Two qubits with antisymmetric exchange, and one mode with transverse coupling

With Pauli matrices X, Y, Z and an untruncated oscillator a, in units of a's quantum,
H = 0.25(Z₁ + Z₂) − 0.25(X₁Z₂ − Z₁X₂) + a†a + (0.4X₁ + 0.2X₂)(a + a†).
Bound the ground energy E from below, by sums of squares and by constraints on the ground state's moments.

Bounds are rounded outwards (lower ones down, upper ones up). Gaps and percentages come from the printed numbers, unless stated otherwise.

H is real. A Ritz state with up to 8 quanta gives E ≤ −0.84717924, which is S ≈ 0.140 below the uncoupled level at −0.707. Dropping the square A†A with A = 0.4X₁ + 0.2X₂ + a leaves −0.2 + 0.25(Z₁ + Z₂) − 0.16X₁X₂ − 0.25(X₁Z₂ − Z₁X₂), so E ≥ −0.9250, a gap of 0.56 S.

Any other squares A†A may be dropped too, if what remains acts on the qubits alone. Letting A combine a, a† and qubit operators of the same symmetry gives −0.8512, closing 95% of that gap. Further terms in A, the best pair first, with the runners-up in brackets:
Z₁a and Z₁a†: −0.84776, 99% closed (in their place, the pair with Z₁X₂a would reach about −0.84776 and that with X₂a −0.84862).
X₂a and X₂a†: −0.84741, 99.7% closed (in their place, the pair with Z₁X₂a would reach about −0.84741 and that with X₁X₂a −0.84753).

Pruned and rounded, such a certificate is H = R + Σ Qᵢⱼvᵢ†vⱼ, with Q positive semidefinite and given by its lower triangle:
v = (X₁, iY₁, X₁X₂, Y₁Y₂, Z₁X₂, iZ₁Y₂, a, Z₁a, Z₁a†),
Q = [0.042; −0.059, 0.183; 0.041, −0.059, 0.042; 0.04, −0.057, 0.04, 0.04; −0.058, 0.114, −0.058, −0.057, 0.094; 0.04, −0.057, 0.04, 0.039, −0.057, 0.04; 0, 0, 0, 0, 0, 0, 0.001; −0.039, 0.356, −0.039, −0.038, 0.148, −0.038, 0, 0.959; −0.039, 0.044, −0.039, −0.038, 0.052, −0.038, 0, 0, 0.04].
Expanding reproduces H's terms with oscillators, here up to adjoints:
X₁a: 0.356 + 0.044 = 0.4
X₂a: 0.148 + 0.052 = 0.2
a†a: 0.001 + 0.959 + 0.04 = 1
iY₁a: 0.039 − 0.039 = 0
iY₂a: 0.038 − 0.038 = 0
iX₁Y₂a: −0.038 + 0.038 = 0
iY₁X₂a: 0.039 − 0.039 = 0
What remains is R = −0.481 + 0.078X₁ + 0.132Z₁ − 0.082X₂ + 0.136Z₂ − 0.228X₁X₂ − 0.136X₁Z₂ − 0.08(Y₁Y₂ − Z₁Z₂) + 0.132Z₁X₂, whose lowest eigenvalue gives E ≥ −0.87. This short version closes 71% of the first gap.

Allowing every A that is linear in the oscillator is the same as minimizing ⟨H⟩ over moments of degree 2 with all ⟨A†A⟩ ≥ 0, and gives −0.847202. An eigenstate also has ⟨[H, O]⟩ = 0, which that optimum violates. Of the most violated cases, these four gain most, with shares from unrounded bounds:
[H, X₂a²] = −0.4a − 0.8X₁X₂a − 2X₂a² + 0.5iY₂a² − 0.5iX₁Y₂a² has the mean 9.1e-4. Imposed alone, it closes under 1% of what is left.
[H, X₁X₂a²] = −0.4X₁a − 0.8X₂a + 0.5i(Y₁a² − Y₂a²) − 2X₁X₂a² + 0.5i(X₁Y₂a² + Y₁X₂a²) has the mean −9.6e-4. Imposed alone, it closes under 1% of what is left.
[H, X₁a] = −0.4 − 0.2X₁X₂ − X₁a + 0.5iY₁a + 0.5iY₁X₂a has the mean 2.1e-4. Imposed alone, it closes under 1% of what is left.
[H, iY₁a] = −0.4Z₁ − 0.2iY₁X₂ + 0.5X₁a − iY₁a + 0.5(X₁X₂a + Z₁Z₂a) − 0.8(Z₁a² + Z₁a†a) has the mean 2.2e-4. Imposed alone, it closes under 1% of what is left.
A ground state has ⟨O†[H, O]⟩ ≥ 0 as well, since O cannot lower its energy. One case limits the fourth moment:
O = a²: ⟨0.8X₁a†²a + 0.4X₂a†²a + 2a†²a²⟩ ≤ 0.

In the table O runs over the products whose commutator fits the degree, and ⟨Oᵢ†[H, Oⱼ]⟩ is a positive matrix. A row keeps the bound from a subset of its constraints if that came out higher.
constraints | moments | lower bound | gap/S | time
degree 2: squares | 51 | −0.847202 | 1.6e-4 | 10 ms
and [H, O] | 51 | −0.8471863 | 5.0e-5 | 10 ms
and O†[H, O] | 51 | −0.8471863* | 5.0e-5 | 30 ms
degree 4: squares alone | 125 | −0.847202 | 1.6e-4 | 30 ms
and O†[H, O] for O = a² | 125 | −0.8471805 | 9.0e-6 | 30 ms
and [H, O] | 125 | −0.84717950 | 1.9e-6 | 40 ms
and O†[H, O] | 125 | −0.84717925* | 7.1e-8 | 0.1 s
*Proved, but the solver was too inaccurate to tell whether these constraints give more.
Squares of degree 4 alone gain nothing, as their quartic terms cannot cancel. The solver's residuals are bounded with the ground state's ‖aᵏψ‖ ≤ 0.6ᵏ, which follows from taking those powers for O. Maximizing ⟨H⟩ under the last row's constraints gives E ≤ −0.8471792 with no trial state.

With ⟨H⟩ held below the Ritz bound, the sixth row encloses these moments of the equal mixture of ground states:
moment | first row's optimum (uncertified) | proved
⟨Z₁⟩ | −0.563 | [−0.5633, −0.5632]
⟨Z₂⟩ | −0.715 | [−0.7147, −0.7146]
⟨X₁Z₂⟩ | 0.715 | [0.7146, 0.7147]
⟨Z₁X₂⟩ | −0.563 | [−0.5633, −0.5632]
⟨X₁a⟩ | −0.315 | [−0.3153, −0.3152]
⟨X₂a⟩ | −0.187 | [−0.1872, −0.1871]
⟨a²⟩ | 0.164 | [0.1635, 0.1636]
⟨a†a⟩ | 0.119 | [0.1188, 0.1189]